Partition function of an Ising spin glass on a random cubic graph

Spins σ = ±1 on sites a to h have H = −ΣJσσ′ over 12 bonds.
J = 1: ah, cd, ce, ef, fh
J = −1: ab, dg
J = 2: bg, bh
J = −2: ag, cf, de
Bound ln Z at kT = 3.

Bounds are rounded outwards (lower ones down, upper ones up), and the gaps between them come from the printed numbers.

As a trial state, keep only the tree ag, bg, bh, cf, de, dg, fh. Correlations multiply along it, with t₁ = tanh(1/3) = 0.3215 and t₂ = tanh(2/3) = 0.5828, so the other bonds' J⟨σσ⟩ are: ab via g, t₂²; ah via gb, −t₂³; cd via fhbg, t₁²t₂³; ce via fhbgd, −t₁²t₂⁴; ef via dgbh, t₁²t₂³. Gibbs–Bogoliubov adds (t₂² − t₂³ + 2t₁²t₂³ − t₁²t₂⁴)/T to 8 ln 2 + 5 ln cosh(2/3) + 2 ln cosh(1/3), so ln Z ≥ 6.748. Retuning the tree's correlations gives 6.760, with bh moving most, to 0.50.

If a random tree contains each bond with probability ρ, then H is the mean of tree models with couplings J/ρ, and convexity bounds ln Z from above. With the two trees
ab, bg, bh, ce, cf, de, dg
ag, ah, bg, cd, de, ef, fh
equally likely, ln Z ≤ 8 ln 2 + (11/2) ln cosh(2/3) + (3/2) ln cosh(4/3) ≤ 7.748. Weighting all spanning trees by Π|J| makes ρ = |J| times the effective resistance: it runs from 277/741 on ab to 176/247 on cf. That gives 7.704.

Any n sites can hold Σρ ≤ n − 1, and within that limit the best ρ evens out |J|/ρ. Taking the densest part each time, and then contracting it, gives the bonds among a, b, g, h, with Σ|J| = 8 for three tree bonds; then the bonds among c, d, e, f, with Σ|J| = 7 for three tree bonds; then dg, fh, with Σ|J| = 2 for one tree bond. So ln Z ≤ 8 ln 2 + 3 ln cosh(8/9) + 3 ln cosh(7/9) + ln cosh(2/3) ≤ 7.637, whatever the signs.

Splitting Z by the relative signs of some spins merges them into one, which feels the sum of their fields. Each line bounds one branch's ln Z with its own best ρ, after any constant ΣJσσ′/T among the merged spins.
a = b: field 3h; −1/3 + 7 ln 2 + ln cosh(1) + 3 ln cosh(7/9) + 2 ln cosh(1/3) ≤ 5.8901
a = −b: field −4g − h; 1/3 + 7 ln 2 + ln cosh(4/3) + 3 ln cosh(7/9) + 2 ln cosh(1/2) ≤ 6.9614
a = b = h: field f; 2/3 + 6 ln 2 + 3 ln cosh(7/9) + 2 ln cosh(1/3) ≤ 5.764
a = b = −h: field −f; −4/3 + 6 ln 2 + 3 ln cosh(7/9) + 2 ln cosh(1/3) ≤ 3.764
a = −b = h: field f − 4g; 6 ln 2 + ln cosh(4/3) + 3 ln cosh(7/9) + ln cosh(2/3) ≤ 5.903
a = −b = −h: field −f − 4g; 2/3 + 6 ln 2 + ln cosh(4/3) + 3 ln cosh(7/9) + ln cosh(2/3) ≤ 6.569
a = b = h = g: field −d + f; 2/3 + 5 ln 2 + 3 ln cosh(7/9) + ln cosh(2/3) ≤ 5.1683
a = b = h = −g: field d + f; 2/3 + 5 ln 2 + 3 ln cosh(7/9) + ln cosh(2/3) ≤ 5.1683
a = b = −h = g: field −d − f; −4/3 + 5 ln 2 + 3 ln cosh(7/9) + ln cosh(2/3) ≤ 3.1683
a = b = −h = −g: field d − f; −4/3 + 5 ln 2 + 3 ln cosh(7/9) + ln cosh(2/3) ≤ 3.1683
a = −b = h = g: field −d + f; −4/3 + 5 ln 2 + 3 ln cosh(7/9) + ln cosh(2/3) ≤ 3.1683
a = −b = h = −g: field d + f; 4/3 + 5 ln 2 + 3 ln cosh(7/9) + ln cosh(2/3) ≤ 5.8350
a = −b = −h = g: field −d − f; −2/3 + 5 ln 2 + 3 ln cosh(7/9) + ln cosh(2/3) ≤ 3.8350
a = −b = −h = −g: field d − f; 2 + 5 ln 2 + 3 ln cosh(7/9) + ln cosh(2/3) ≤ 6.5017
The table sums Z over these branches and those of further splits, giving each its own retuned tree for the lower bound. The spins are picked greedily for the upper bound, in an untimed search. Gaps are relative to ln Z − 8 ln 2, which by enumeration is 1.321.
spins merged | ln Z ≥ | ln Z ≤ | gap | time
ab | 6.801 | 7.256 | 34% | 0.07 s
abh | 6.805 | 7.273 | 35% | 0.1 s
abhg | 6.800 | 7.298 | 38% | 0.2 s
abhgc | 6.831 | 7.179 | 26% | 0.3 s

Of four rings of 3 bonds, abh, cde and cef are frustrated; of two rings of 4 bonds, agbh is frustrated. Enumeration gives the levels −13 (×2), −9 (×18), −7 (×6), −5 (×42), … and ln Z = 6.866. Bethe's choice ρ = 1 gives 6.964. At other temperatures, without branching, ln Z is bounded as follows.
T | tree ≥ | exact | reweighted ≤
12 | 5.62 | 5.64 | 5.69
6 | 5.85 | 5.90 | 6.11
3/2 | 9.81 | 9.95 | 12.31
3/4 | 18.05 | 18.07 | 23.38